Energy bounds for the spin-3/2 Heisenberg chain with silver-mean bonds

An infinite chain has spins Sₙ of length 3/2 (ħ = 1). A bond of type A adds Sₙ·Sₙ₊₁ to H, and one of type B adds 0.5 Sₙ·Sₙ₊₁. The letters are those of the infinite word that A → AAB, B → A generates. Bound the ground-state energy per site, e.

Bounds are rounded outwards (lower ones down, upper ones up). Gaps come from the printed bounds.

The word begins AABAABAAABAABAAABAABAABA. The letter counts transform by [[2, 1], [1, 0]], with leading eigenvalue 1 + √2, so A and B have frequencies √2/2 and (2 − √2)/2. Counting longer words in the substituted ones gives theirs likewise. Share each term equally among the windows of three spins that hold it. H is the sum of the windows' operators, so e is at least the mean of their lowest levels.

bonds | frequency | operator | lowest level
AA | −1 + √2 | 0.5 S₁·S₂ + 0.5 S₂·S₃ | −3
AB | (2 − √2)/2 | 0.5 S₁·S₂ + 0.25 S₂·S₃ | −2.2953
BA | (2 − √2)/2 | 0.25 S₁·S₂ + 0.5 S₂·S₃ | −2.2953

So e ≥ −2.5872.

On four spins equal shares give −2.6308. Shares may depend on the word, if they still add up along the chain. These optimized and rounded ones do better:

bonds | frequency | operator | lowest level
AAA | (−4 + 3√2)/2 | 0.3 S₁·S₂ + 0.4 S₂·S₃ + 0.3 S₃·S₄ | −3.0213
AAB | (2 − √2)/2 | 0.3 S₁·S₂ + 0.5 S₂·S₃ + 0.1 S₃·S₄ | −2.7059
ABA | (2 − √2)/2 | 0.2 S₁·S₂ + 0.3 S₂·S₃ + 0.2 S₃·S₄ | −2.1075
BAA | (2 − √2)/2 | 0.1 S₁·S₂ + 0.5 S₂·S₃ + 0.3 S₃·S₄ | −2.7059

So e ≥ −2.5689.

From above, cut the chain into blocks in symmetrized ground states, so that cut bonds average to zero. For example, open blocks have ground energies −3.750 for A, −1.875 for B, −9.181 for AAA, −7.553 for AAB and −8.037 for ABA. Optimized cuts give e ≤ −1.647 for blocks of up to 2 spins, −2.143 for 4, −2.208 for 6 and −2.282 for 8. With up to six, the main blocks are AAA (48.5% of the spins), AABAA (30.2%) and AA (21.3%). After 8 substitutions A and B become blocks of 1393 and 577 spins that tile the chain with the frequencies of A and B. On them, matrix-product states of bond dimension 16 have energies of at most −3386.94 and −1402.97, so the mean energy over the mean length gives e ≤ −2.431.

In the optimized lower bounds below, each window may pass to the next any operator on their common spins, which can beat the shares printed above. A gap is the distance to −2.431, as a fraction of |e| ≈ 2.431.

spins | words | equal shares | gap | optimized | gap | time
3 | 3 | −2.5872 | 6.4% | −2.5872 | 6.4% | 0.3 s
4 | 4 | −2.6308 | 8.2% | −2.5685 | 5.7% | 0.7 s
5 | 5 | −2.524 | 3.8% | −2.487 | 2.3% | 2 s

Hence −2.487 ≤ e ≤ −2.431. The lower bound comes from the optimized windows of five spins in this table, by a separate certificate that is not printed.